Testing a local energy checked on a grid for a three-term power-law potential on the half-line

(a) A particle on the half-line x > 0, with ψ(0) = 0, has H = −d²/dx² + V with V = x³/4 + x²/2 − 10/x (ħ²/2m = 1). E₀ is its lowest energy. Writing ψ = xf(x) makes f a radial function in 3 dimensions, with ∇²f = f″ + 2f′/x and weight x². Let C be the least value of Hξ/ξ at x = 1/2, 1, 3/2 and 2, where ξ > 0 stands for f and has −ξ′/ξ = x + 2. Prove or refute the claim E₀ ≥ C.
(b) As in (a), with V = 2x³ + x²/2 − 10/x and −ξ′/ξ = 2x + 1.
(c) As in (a), with V = 4x³ + x²/2 − 10/x and −ξ′/ξ = 3x + 1.

Bounds are rounded outwards (lower ones down, upper ones up), and in the proof C is rounded towards E₀. Gaps and percentages come from the rounded numbers as printed.

(a) The local energy is x³/4 + x²/2 − 10/x + (3 + 4/x) − (x² + 4x + 4) = x³/4 − x²/2 − 4x − 1 − 6/x, with the values
  x = 1/2: 1/32 − 1/8 − 2 − 1 − 12 = −483/32
  x = 1: 1/4 − 1/2 − 4 − 1 − 6 = −45/4
  x = 3/2: 27/32 − 9/8 − 6 − 1 − 4 = −361/32
  x = 2: 2 − 2 − 8 − 1 − 3 = −12
so C = −483/32 > −15.0938. But at x = 1/6 it is 1/864 − 1/72 − 2/3 − 1 − 36 = −32555/864, which is lower, so Barta's inequality with ξ does not give C.

The state f = e^(−ax) has ⟨xⁿ⁺¹⟩/⟨xⁿ⟩ = (n + 3)/(2a), and kinetic energy a². So ⟨H⟩ = a² + 15/(8a³) + 3/(2a²) − 10a, which has a minimum near a = 5.02, and a = 5 gives E₀ ≤ 25 + 3/200 + 3/50 − 50 = −997/40 = −24.925. That is less than C, so the claim is false.

A valid lower bound. For real W(x), integrating ‖f′ + Wf‖² by parts gives H = A†A + U, with A = d/dx + W and U = V + div W − W², where div W = W′ + 2W/x (it is enough to treat f that vanish near x = 0). As A†A ≥ 0, E₀ ≥ inf U, and a number lies under U if the difference can be written with no negative term. With W = bx + a, U = x³/4 + (1/2 − b²)x² − 2abx + 3b − a² + (2a − 10)/x, and inf U is largest near a = 5.00 and b = 0.0366. For W = x/30 + 5,
  div W = 1/10 + 10/x and W² = x²/900 + x/3 + 25
  U = x³/4 + 449x²/900 − x/3 − 249/10
  U + 499/20 = x³/4 + 449x²/900 − x/3 + 1/20 = (1/4)x(x − 1/3)² + (845/1296)(x − 18/65)² + 439x²/32400 ≥ 0
so E₀ ≥ −499/20 = −24.95.

So −24.9500 ≤ E₀ ≤ −24.9250, a gap of 0.099% of the kinetic energy (25.2). Numerically (uncertified) E₀ ≈ −24.92552. On the same scale the lower bound misses it by 0.097%, and the upper by 0.0021%. C = −15.09375 lies above the numerical E₀ by 39% of that scale.

(b) The local energy is 2x³ + x²/2 − 10/x + (6 + 2/x) − (4x² + 4x + 1) = 2x³ − 7x²/2 − 4x + 5 − 8/x, with the values
  x = 1/2: 1/4 − 7/8 − 2 + 5 − 16 = −109/8
  x = 1: 2 − 7/2 − 4 + 5 − 8 = −17/2
  x = 3/2: 27/4 − 63/8 − 6 + 5 − 16/3 = −179/24
  x = 2: 16 − 14 − 8 + 5 − 4 = −5
so C = −109/8 = −13.625. But at x = 1/4 it is 1/32 − 7/32 − 1 + 5 − 32 = −451/16, which is lower, so Barta's inequality with ξ does not give C.

The state f = e^(−ax) has ⟨xⁿ⁺¹⟩/⟨xⁿ⟩ = (n + 3)/(2a), and kinetic energy a². So ⟨H⟩ = a² + 15/a³ + 3/(2a²) − 10a, which has a minimum near a = 5.05, and a = 5 gives E₀ ≤ 25 + 3/25 + 3/50 − 50 = −1241/50 = −24.82. That is less than C, so the claim is false.

A valid lower bound. With W = bx + a, U = 2x³ + (1/2 − b²)x² − 2abx + 3b − a² + (2a − 10)/x, and inf U is largest near a = 5.00 and b = 0.0828. For W = x/12 + 5,
  div W = 1/4 + 10/x and W² = x²/144 + 5x/6 + 25
  U = 2x³ + 71x²/144 − 5x/6 − 99/4
  U + 12451/500 = 2x³ + 71x²/144 − 5x/6 + 19/125 = (x − 3/10)²(2x + 76/45) + x²/240 ≥ 0
so E₀ ≥ −12451/500 = −24.902.

So −24.902 ≤ E₀ ≤ −24.820, a gap of 0.32% of the kinetic energy (25.4). Numerically (uncertified) E₀ ≈ −24.8249. On the same scale the lower bound misses it by 0.30%, and the upper by 0.019%. C = −13.625 lies above the numerical E₀ by 44% of that scale.

(c) The local energy is 4x³ + x²/2 − 10/x + (9 + 2/x) − (9x² + 6x + 1) = 4x³ − 17x²/2 − 6x + 8 − 8/x, with the values
  x = 1/2: 1/2 − 17/8 − 3 + 8 − 16 = −101/8
  x = 1: 4 − 17/2 − 6 + 8 − 8 = −21/2
  x = 3/2: 27/2 − 153/8 − 9 + 8 − 16/3 = −287/24
  x = 2: 32 − 34 − 12 + 8 − 4 = −10
so C = −101/8 = −12.625. But at x = 1/4 it is 1/16 − 17/32 − 3/2 + 8 − 32 = −831/32, which is lower, so Barta's inequality with ξ does not give C.

The state f = e^(−ax) has ⟨xⁿ⁺¹⟩/⟨xⁿ⟩ = (n + 3)/(2a), and kinetic energy a². So ⟨H⟩ = a² + 30/a³ + 3/(2a²) − 10a, which has a minimum near a = 5.08, and a = 5 gives E₀ ≤ 25 + 6/25 + 3/50 − 50 = −247/10 = −24.7. That is less than C, so the claim is false.

A valid lower bound. With W = bx + a, U = 4x³ + (1/2 − b²)x² − 2abx + 3b − a² + (2a − 10)/x, and inf U is largest near a = 5.00 and b = 0.135. For W = x/5 + 5,
  div W = 3/5 + 10/x and W² = x²/25 + 2x + 25
  U = 4x³ + 23x²/50 − 2x − 122/5
  U + 199/8 = 4x³ + 23x²/50 − 2x + 19/40 = (x − 3/8)²(4x + 243/80) + (169/400)(x − 35/104)² ≥ 0
so E₀ ≥ −199/8 = −24.875.

So −24.875 ≤ E₀ ≤ −24.700, a gap of 0.68% of the kinetic energy (25.8). Numerically (uncertified) E₀ ≈ −24.7144. On the same scale the lower bound misses it by 0.62%, and the upper by 0.056%. C = −12.625 lies above the numerical E₀ by 47% of that scale.